Onsager's bound for 60 line charges in an anisotropic harmonic trap

60 classical line charges (or point vortices) move in a plane: 50 of kind A (charge q = 1) and 10 of kind B (charge q = 3). A pair at distance r has the energy −qq′ ln r, and the trap gives each particle q(x² + 2y²)/2. Enclose the lowest energy E₀.

Bounds are rounded outwards (lower ones down, upper ones up). Gaps come from the printed bounds.

Onsager's idea is to smear each charge over a disc of radius a. By Newton's theorem that can only lower the repulsions, and it adds the self-energy q²(1/8 − ½ ln a). The result is a charged fluid, whose energy is convex in its density, so it can't lie below the fluid's equilibrium.

The fluid. A uniform ellipse with charge Q = 80 and semi-axes X, Y has the inner field 2Q(x/X, y/Y)/(X + Y). To cancel the trap it needs X(X + Y) = 160 and Y(X + Y) = 80. So (X + Y)² = 240, X = 10.328 and Y = 5.164. Its energy is Q²[3/8 − ½ ln((X + Y)/2)] = 6400[3/8 − ¼ ln(60)] = −4150.951.

Smearing also raises a particle's trap energy by (3/8)qa². The two costs are least at a² = (2/3)q, when the disc has the fluid's density, and then total q²(3/8 − ½ ln a). The table uses the unrounded a.
kind | a | cost each | cost in all
A | 0.8165 | 0.47637 | 23.819
B | 1.4142 | 1.81542 | 18.154
Subtracting 41.973 gives E₀ ≥ −4192.924.

The best of 300 numerical descents gives −4192.924 ≤ E₀ ≤ −4192.567. Smearing adds 23.33 to each of its second moments Σqx², which the table compares with the fluid's.
axis | fluid's edge | farthest particle | fluid's moment | crystal's | smeared crystal's
x | 10.33 | 9.58 | 2133 | 2110 | 2133
y | 5.16 | 4.52 | 533.3 | 510.0 | 533.3

Overlapping discs account for 12.8% of the gap (uncertified, from unrounded values): 69 AA pairs within 1.63, the closest at 1.39 (5.8%); 49 AB pairs within 2.23, the closest at 1.97 (6.9%) and 4 BB pairs within 2.83, the closest at 2.70 (0.1%). The rest is the smeared crystal's energy above the fluid's. Relative to Σq² = 140, the gap is 0.26%. Other shapes, each at its best size, do no better:
smearing | lower bound | gap
hollow rings | −4199.69 | 5.1%
Gaussian clouds | −4195.63 | 2.2%
discs of one radius, 1.08 | −4198.06 | 3.9%